Order of two Bloch levels at X in a simple cubic lattice with space group Pm3̄n

A particle in the infinite continuum has H = −∇² + V, with

V = −1.5 C₁ − 1.5 C₂
C₁ = cos 2x + cos 2y + cos 2z
C₂ = cos 2x cos y − cos 2x cos z + cyclic

Lengths are in units of a/2π and energies of (2πħ/a)²/2m, for a cube of side a. Reciprocal vectors G = (h, j, l) have integer entries, and |G|² = h² + j² + l².

At Bloch vector k = (1/2, 0, 0), sector A is even under (x, y, z) → (−x, y, z) and (x, y, −z), and odd under (x, −y, z). Sector B is even under (x, y, −z), and odd under (−x, y, z) and (x, −y, z). Bound their lowest levels, E_A and E_B, and Δ = E_B − E_A. “+ cyclic” adds the two images, under x → y → z → x, of all the terms before it in its sum.

Bounds are rounded outwards (lower ones down, upper ones up). Percentages and bounds on Δ come from the printed numbers.

Term by term V ≥ −(1.5×3 + 1.5×6) = −13.5, and subdividing the cell proves V ≥ v = −7.51.

Sector A has symmetrized waves of kinetic energy 1.25, 2.25, 3.25, …, of which 22 are needed.

function | kinetic energy t | mean square
f₁ = cos(x/2) sin y | 1.25 | 1/4
f₂ = cos(x/2) sin y cos z | 2.25 | 1/8
f₃ = cos(3x/2) sin y | 3.25 | 1/4
f₄ = cos(3x/2) sin y cos z | 4.25 | 1/8
f₅ = cos(x/2) sin 2y | 4.25 | 1/4
f₆ = cos(x/2) sin y cos 2z | 5.25 | 1/8
f₇ = cos(3x/2) sin 2y | 6.25 | 1/4
f₈ = cos(5x/2) sin y | 7.25 | 1/4
f₉ = cos(3x/2) sin y cos 2z | 7.25 | 1/8
f₁₀ = cos(5x/2) sin y cos z | 8.25 | 1/8
f₁₁ = cos(x/2) sin 2y cos 2z | 8.25 | 1/8
f₁₂ = cos(x/2) sin 3y | 9.25 | 1/4
f₁₃ = cos(5x/2) sin 2y | 10.25 | 1/4
f₁₄ = cos(3x/2) sin 2y cos 2z | 10.25 | 1/8
f₁₅ = cos(x/2) sin 3y cos z | 10.25 | 1/8
f₁₆ = cos(5x/2) sin y cos 2z | 11.25 | 1/8
f₁₇ = cos(3x/2) sin 3y | 11.25 | 1/4
f₁₈ = cos(3x/2) sin 3y cos z | 12.25 | 1/8
f₁₉ = cos(7x/2) sin y | 13.25 | 1/4
f₂₀ = cos(7x/2) sin y cos z | 14.25 | 1/8
f₂₁ = cos(5x/2) sin 3y | 15.25 | 1/4
f₂₂ = cos(7x/2) sin 2y | 16.25 | 1/4

C₁f₁ = −(1/2) f₁ + (1/2) f₃ + f₆ + (1/2) f₈ + (1/2) f₁₂
C₂f₁ = (1/4) f₁ − (1/2) f₂ + (1/4) f₃ − (1/2) f₄ + (1/2) f₆ + (1/4) f₇ + (1/2) f₉ − (1/2) f₁₀ − (1/2) f₁₁ − (1/4) f₁₂ + (1/4) f₁₃ + (1/2) f₁₅ − (1/4) f₁₇
Vf₁ = 0.375 f₁ + 0.75 f₂ − 1.125 f₃ + 0.75 f₄ − 2.25 f₆ − 0.375 f₇ − 0.75 f₈ − 0.75 f₉ + 0.75 f₁₀ + 0.75 f₁₁ − 0.375 f₁₂ − 0.375 f₁₃ − 0.75 f₁₅ + 0.375 f₁₇
C₁f₃ = (1/2) f₁ − (1/2) f₃ + f₉ + (1/2) f₁₇ + (1/2) f₁₉
C₂f₃ = (1/4) f₁ − (1/2) f₂ − (1/2) f₄ + (1/4) f₅ + (1/2) f₆ + (1/4) f₈ − (1/4) f₁₂ − (1/2) f₁₄ + (1/2) f₁₆ + (1/2) f₁₈ − (1/2) f₂₀ − (1/4) f₂₁ + (1/4) f₂₂
Vf₃ = −1.125 f₁ + 0.75 f₂ + 0.75 f₃ + 0.75 f₄ − 0.375 f₅ − 0.75 f₆ − 0.375 f₈ − 1.5 f₉ + 0.375 f₁₂ + 0.75 f₁₄ − 0.75 f₁₆ − 0.75 f₁₇ − 0.75 f₁₈ − 0.75 f₁₉ + 0.75 f₂₀ + 0.375 f₂₁ − 0.375 f₂₂

So f₁ has energy θ = 1.25 + 0.375 = 1.625, and squared couplings (after normalization) w₂ = 0.75²/2 = 0.28125, w₃ = 1.125² = 1.265625, w₄ = 0.75²/2 = 0.28125, w₆ = 2.25²/2 = 2.53125, w₇ = 0.375² = 0.140625, w₈ = 0.75² = 0.5625, w₉ = 0.75²/2 = 0.28125, w₁₀ = 0.75²/2 = 0.28125, w₁₁ = 0.75²/2 = 0.28125, w₁₂ = 0.375² = 0.140625, w₁₃ = 0.375² = 0.140625, w₁₅ = 0.75²/2 = 0.28125 and w₁₇ = 0.375² = 0.140625. Orthogonal to f₁ and f₃, H ≥ t + v ≥ 2.25 − 7.51 = −5.26. So E = −5.37 is a lower bound if the Schur complement of H − E on f₁ and f₃ is nonnegative. Each other function lowers that by at most the product of its couplings over t + v − E, which leaves 1/4 × [[a, b], [b, c]], with
a = 6.995 − 0.28125/0.11 − 0.28125/2.11 − 2.53125/3.11 − 0.140625/4.11 − 0.84375/5.11 − 0.5625/6.11 − 0.140625/7.11 − 0.421875/8.11 − 0.140625/9.11 ≥ 3.112
c = 9.37 − 0.28125/0.11 − 0.421875/2.11 − 0.28125/3.11 − 1.265625/5.11 − 0.140625/7.11 − 0.28125/8.11 − 0.84375/9.11 − 0.28125/10.11 − 0.5625/11.11 − 0.28125/12.11 − 0.140625/13.11 − 0.140625/14.11 ≥ 6.005
|b| = |−1.125 − 0.28125/0.11 − 0.28125/2.11 − 0.84375/3.11 − 0.84375/5.11 + 0.140625/7.11 + 0.28125/9.11| ≤ 4.201
As a > 0 and ac ≥ b², E_A ≥ −5.37. From above, f₁ + u f₃ has energy (1.625 − 2.25 u + 4 u²)/(1 + u²), and u = 0.4 gives E_A ≤ 1.18.

Sector B starts at t = 1.25, 2.25, 3.25, …, of which 23 are needed.

function | t | mean square
g₁ = sin(x/2) sin y | 1.25 | 1/4
g₂ = sin(x/2) sin y cos z | 2.25 | 1/8
g₃ = sin(3x/2) sin y | 3.25 | 1/4
g₄ = sin(3x/2) sin y cos z | 4.25 | 1/8
g₅ = sin(x/2) sin 2y cos z | 5.25 | 1/8
g₆ = sin(x/2) sin y cos 2z | 5.25 | 1/8
g₇ = sin(3x/2) sin 2y | 6.25 | 1/4
g₈ = sin(5x/2) sin y | 7.25 | 1/4
g₉ = sin(3x/2) sin 2y cos z | 7.25 | 1/8
g₁₀ = sin(3x/2) sin y cos 2z | 7.25 | 1/8
g₁₁ = sin(5x/2) sin y cos z | 8.25 | 1/8
g₁₂ = sin(x/2) sin 2y cos 2z | 8.25 | 1/8
g₁₃ = sin(x/2) sin 3y | 9.25 | 1/4
g₁₄ = sin(5x/2) sin 2y | 10.25 | 1/4
g₁₅ = sin(x/2) sin 3y cos z | 10.25 | 1/8
g₁₆ = sin(x/2) sin y cos 3z | 10.25 | 1/8
g₁₇ = sin(5x/2) sin 2y cos z | 11.25 | 1/8
g₁₈ = sin(5x/2) sin y cos 2z | 11.25 | 1/8
g₁₉ = sin(3x/2) sin 3y | 11.25 | 1/4
g₂₀ = sin(3x/2) sin 3y cos z | 12.25 | 1/8
g₂₁ = sin(3x/2) sin y cos 3z | 12.25 | 1/8
g₂₂ = sin(x/2) sin 3y cos 2z | 13.25 | 1/8
g₂₃ = sin(x/2) sin 2y cos 3z | 13.25 | 1/8

C₁g₁ = −(1/2) g₁ − (1/2) g₃ + g₆ + (1/2) g₈ + (1/2) g₁₃
C₂g₁ = −(1/4) g₁ − (1/2) g₂ + (1/4) g₃ + (1/2) g₄ − (1/2) g₆ − (1/4) g₇ + (1/2) g₁₀ − (1/2) g₁₁ − (1/2) g₁₂ + (1/4) g₁₃ + (1/4) g₁₄ + (1/2) g₁₅ − (1/4) g₁₉
Vg₁ = 1.125 g₁ + 0.75 g₂ + 0.375 g₃ − 0.75 g₄ − 0.75 g₆ + 0.375 g₇ − 0.75 g₈ − 0.75 g₁₀ + 0.75 g₁₁ + 0.75 g₁₂ − 1.125 g₁₃ − 0.375 g₁₄ − 0.75 g₁₅ + 0.375 g₁₉
C₁g₂ = −(1/2) g₄ + (1/2) g₁₁ + (1/2) g₁₅ + (1/2) g₁₆
C₂g₂ = −(1/4) g₁ − (1/2) g₂ + (1/4) g₃ + (1/2) g₄ − (1/4) g₅ − (1/4) g₆ − (1/4) g₈ − (1/4) g₉ + (1/4) g₁₀ + (1/4) g₁₃ + (1/4) g₁₅ − (1/4) g₁₆ + (1/4) g₁₇ − (1/4) g₁₈ − (1/4) g₂₀ + (1/4) g₂₁ + (1/4) g₂₂ − (1/4) g₂₃
Vg₂ = 0.375 g₁ + 0.75 g₂ − 0.375 g₃ + 0.375 g₅ + 0.375 g₆ + 0.375 g₈ + 0.375 g₉ − 0.375 g₁₀ − 0.75 g₁₁ − 0.375 g₁₃ − 1.125 g₁₅ − 0.375 g₁₆ − 0.375 g₁₇ + 0.375 g₁₈ + 0.375 g₂₀ − 0.375 g₂₁ − 0.375 g₂₂ + 0.375 g₂₃

Here θ = 1.25 + 1.125 = 2.375, and w₂ = 0.75²/2 = 0.28125, w₃ = 0.375² = 0.140625, w₄ = 0.75²/2 = 0.28125, w₆ = 0.75²/2 = 0.28125, w₇ = 0.375² = 0.140625, w₈ = 0.75² = 0.5625, w₁₀ = 0.75²/2 = 0.28125, w₁₁ = 0.75²/2 = 0.28125, w₁₂ = 0.75²/2 = 0.28125, w₁₃ = 1.125² = 1.265625, w₁₄ = 0.375² = 0.140625, w₁₅ = 0.75²/2 = 0.28125 and w₁₉ = 0.375² = 0.140625. Keeping g₁ and g₂, with E = −4.34 below 3.25 − 7.51:
a = 6.715 − 0.140625/0.08 − 0.28125/1.08 − 0.28125/2.08 − 0.140625/3.08 − 0.84375/4.08 − 0.5625/5.08 − 1.265625/6.08 − 0.421875/7.08 − 0.140625/8.08 ≥ 3.913
c = 3.67 − 0.140625/0.08 − 0.140625/2.08 − 0.28125/4.08 − 0.28125/5.08 − 0.140625/6.08 − 0.703125/7.08 − 0.140625/8.08 − 0.140625/9.08 − 0.140625/10.08 ≥ 1.55
|b| = |0.375 + 0.140625/0.08 + 0.140625/2.08 + 0.140625/4.08 + 0.28125/5.08 − 0.421875/6.08 − 0.421875/7.08| ≤ 2.162
As a > 0 and ac ≥ b², E_B ≥ −4.34. From above, g₁ + u g₂ has energy (2.375 + 0.75 u + 1.5 u²)/(1 + 0.5 u²), and u = −0.81 gives E_B ≤ 2.08.

So far −5.52 ≤ Δ ≤ 7.45, which leaves the order open. Now let P project on a sector's n functions of least kinetic energy, listed above or not. Ritz's upper bound ignores the rest. Schur's lower bound keeps the couplings to them, but lowers V to −7.51 among them. Aronszajn's lowers W = V + 7.51 ≥ 0 to WP(PWP)⁻¹PW, and also bounds the second level, which Temple's inequality needs.

sector | n | Ritz (upper) | Schur | Aronszajn | Temple | (upper − best lower)/splitting | time
A | 1 | 1.63 | −5.33 | −5.27 | no bound | 291% | 4 ms
A | 3 | 0.63 | −4.16 | −3.50 | no bound | 174% | 6 ms
A | 7 | −0.32 | −2.41 | −1.92 | no bound | 67% | 6 ms
A | 18 | −0.87 | −1.31 | −1.22 | −2.11 | 15% | 6 ms
A | 41 | −1.066 | −1.096 | −1.093 | −1.242 | 1.1% | 9 ms
A | 93 | −1.08584 | −1.08659 | −1.08655 | −1.09439 | 0.030% | 28 ms
A | 205 | −1.0864433 | −1.0864457 | −1.0864457 | −1.0864933 | 0.00010% | 0.1 s
B | 1 | 2.38 | −5.31 | −5.27 | no bound | 322% | 6 ms
B | 3 | 1.91 | −3.38 | −3.29 | no bound | 219% | 4 ms
B | 7 | 1.70 | −1.52 | −1.33 | no bound | 128% | 5 ms
B | 18 | 1.37 | 1.10 | 1.14 | 0.21 | 9.7% | 6 ms
B | 41 | 1.299 | 1.281 | 1.282 | 1.104 | 0.72% | 10 ms
B | 93 | 1.28729 | 1.28704 | 1.28705 | 1.28121 | 0.010% | 35 ms
B | 205 | 1.2870950 | 1.2870939 | 1.2870939 | 1.2870480 | 4.6×10⁻⁵% | 0.1 s

Hence 2.3735372 ≤ Δ ≤ 2.3735407, and A is lower. Among all the levels at this k (uncertified), E_A is shared by bands 5 and 6 and E_B is shared by bands 13 and 14.

First-order perturbation theory gives Δ = 0.75. Second order gives 1.625 − 0.28125/1 − 1.265625/2 − 0.28125/3 − 2.53125/4 − 0.140625/5 − 0.84375/6 − 0.5625/7 − 0.140625/8 − 0.421875/9 − 0.140625/10 ≈ −0.343 for A, which is provably too high, by about 31% of |Δ|. For B it gives 2.375 − 0.28125/1 − 0.140625/2 − 0.28125/3 − 0.28125/4 − 0.140625/5 − 0.84375/6 − 0.5625/7 − 1.265625/8 − 0.421875/9 − 0.140625/10 ≈ 1.391, which is provably too high, by about 4.4% of |Δ|.

Against E_B ≈ 1.287, at n = 7 the Ritz value, 1.699, is 0.412 too high and the Schur bound, −1.513, is 2.800 too low. The omitted part of the state has mean kinetic energy 8.5 and mean potential −1.5 (uncertified), where the bound assumes −7.51. Giving every omitted function the least of their kinetic energies, 6.25, makes the Schur bound −2.241, which multiplies its error by 1.3. Using the floor −13.5 instead makes the Schur bound −7.349, which multiplies its error by 3.1.